Band minimum with Rashba spin–orbit coupling and a Zeeman term, in a rectangular lattice with plane group p2mg

A spin-½ particle in the infinite plane has H = p² + p₁σy − p₂σx + 0.4 σz + V, where p₁ and p₂ are the components of −i∇ along ∇x and across it (on the side of ∇y), and

V = −0.8 C₁ + C₂
C₁ = cos y
C₂ = sin x sin y

The coordinates are the phases bᵢ·r of the cell's reciprocal basis, so ∇² = ∂x² + 1.5∂y², with energies in units of ħ²b₁²/2m. Reciprocal vectors G = (h, j) have integer entries, and |G|² = h² + 1.5j². Bound its least energy E₁ over all Bloch vectors.

Bounds are rounded outwards (lower ones down, upper ones up), and squared distances are rounded up. Percentages come from the printed numbers.

Term by term V ≥ −(0.8×1 + 1×1) = −1.8, and subdividing the cell proves V ≥ v = −1.29. First bound E₀, the least energy of p² + V, whose eigenfunction is positive and so fully symmetric.

function | t = p² | mean square
f₁ = 1 | 0 | 1
f₂ = cos y | 1.5 | 1/2
f₃ = sin x sin y | 2.5 | 1/4
f₄ = cos 2y | 6 | 1/2
f₅ = sin x sin 2y | 7 | 1/4

C₁f₁ = f₂
C₂f₁ = f₃
Vf₁ = −0.8 f₂ + f₃
C₁f₂ = (1/2) f₁ + (1/2) f₄
C₂f₂ = (1/2) f₅
Vf₂ = −0.4 f₁ − 0.4 f₄ + 0.5 f₅

Orthogonal to f₁ and f₂, p² + V ≥ t + v ≥ 2.5 − 1.29 = 1.21. So E = −0.341 is a lower bound if the Schur complement of p² + V − E on f₁ and f₂ is nonnegative. Each other function lowers that by at most the product of its couplings over t + v − E, which leaves [[a, b], [b, c]], with
a = 0.341 − 0.25/1.551 ≥ 0.1798
c = 0.9205 − 0.08/5.051 − 0.0625/6.051 ≥ 0.8943
b = −0.4
As a > 0 and ac ≥ b², E₀ ≥ −0.341. From above, f₁ + u f₂ has energy (−0.8 u + 0.75 u²)/(1 + 0.5 u²), and u = 0.47 gives E₀ ≤ −0.189. More functions give −0.2769 ≤ E₀ ≤ −0.2768.

Without V the least energy is min [p² − √(p² + 0.16)] = −0.41, so E₁ ≥ −1.700. Multiplying the minimizing spinor plane wave by that eigenfunction gives E₁ ≤ E₀ − 0.41 ≤ −0.686. Completing squares, H = (p₁ + 0.5σy)² + (p₂ − 0.5σx)² − 0.5 + 0.4σz + V. A gauge field, even a matrix one, can't bring the kinetic energy below that of the spinor's modulus, so this diamagnetic inequality gives E₁ ≥ E₀ − 0.5 − 0.4 ≥ −1.177. Or give a share s of p² to the spin terms and the rest to V, and add the two parts' least energies. These rows include the best of s = 0.1, 0.2, …, 0.9:

s | spin part ≥ | lattice part ≥ | E₁ ≥
0.4 | −0.689 | −0.400 | −1.089
0.6 | −0.513 | −0.504 | −1.017
0.8 | −0.441 | −0.671 | −1.112

V's symmetries, with the spin turned to match and time reversed for each reflection, leave 1/4 of the zone, a quadrilateral with corners Γ = (0, 0), X = (1/2, 0), Y = (0, 1/2) and S = (1/2, 1/2). Keep 82 spinor waves, and use H ≥ p² − |p| − 1.69 on the rest, with |p| ≥ |G| − max |k|, in a Schur complement at energy 0.7, to get a lower matrix. Cut the domain into cells, and let μ be the lower matrix's least eigenvalue at k, which is at most the lowest band there. For any point c, μ − |k − c|² is concave in k, so its least value at the corners bounds the whole cell. With rounded entries, eight triangles give E₁ ≥ −0.837:

corners | μ there | c | squared distance to c | least difference
Γ, (0, 1/4), (1/4, 1/4) | −0.780, −0.792, −0.789 | (0.12, 0.14) | 0.044, 0.033, 0.036 | −0.825
Γ, (1/4, 0), (1/4, 1/4) | −0.780, −0.782, −0.789 | (0.13, 0.13) | 0.043, 0.040, 0.036 | −0.825
(0, 1/4), Y, (1/4, 1/4) | −0.792, −0.801, −0.789 | (0.12, 0.38) | 0.040, 0.036, 0.043 | −0.837
(1/4, 0), X, (1/4, 1/4) | −0.782, −0.754, −0.789 | (0.32, 0.13) | 0.031, 0.058, 0.027 | −0.816
(1/4, 1/4), Y, (1/4, 1/2) | −0.789, −0.801, −0.794 | (0.12, 0.38) | 0.043, 0.036, 0.039 | −0.837
(1/4, 1/4), (1/4, 1/2), S | −0.789, −0.794, −0.748 | (0.28, 0.38) | 0.027, 0.023, 0.070 | −0.818
(1/4, 1/4), X, (1/2, 1/4) | −0.789, −0.754, −0.752 | (0.35, 0.15) | 0.025, 0.057, 0.038 | −0.814
(1/4, 1/4), (1/2, 1/4), S | −0.789, −0.752, −0.748 | (0.34, 0.34) | 0.021, 0.038, 0.064 | −0.812

Ritz's value at Y gives E₁ ≤ −0.80071. The slack is the distance to the best upper bound, as a share of E₀ − E₁ ≈ 0.524. Now bisect the worst cell repeatedly, each half keeping its parent's bound if that is better. Here the corner values and distances aren't rounded.

method | E₁ ≥ | slack | time
diamagnetic | −1.177 | 72% | –
sharing, s = 0.6 | −1.017 | 41% | –
two triangles | −0.923 | 23% | 11 ms
eight triangles | −0.835 | 6.5% | 64 ms
30 triangles | −0.8047 | 0.76% | 0.3 s
120 triangles | −0.80083 | 0.023% | 1.1 s

So −0.80083 ≤ E₁ ≤ −0.80071. At Γ the band is at least −0.780, so the minimum isn't there. The spin terms gain between 1.27 and 1.28 times what they do without V. At other couplings:

spin–orbit terms times | E₀ − E₁ | without V | a near-best k
0.5 | [0.421, 0.422] | 0.400 | (0, 0)
1 | [0.523, 0.525] | 0.410 | (0, 0.50)
1.5 | [0.843, 0.844] | 0.634 | (0.39, 0.50)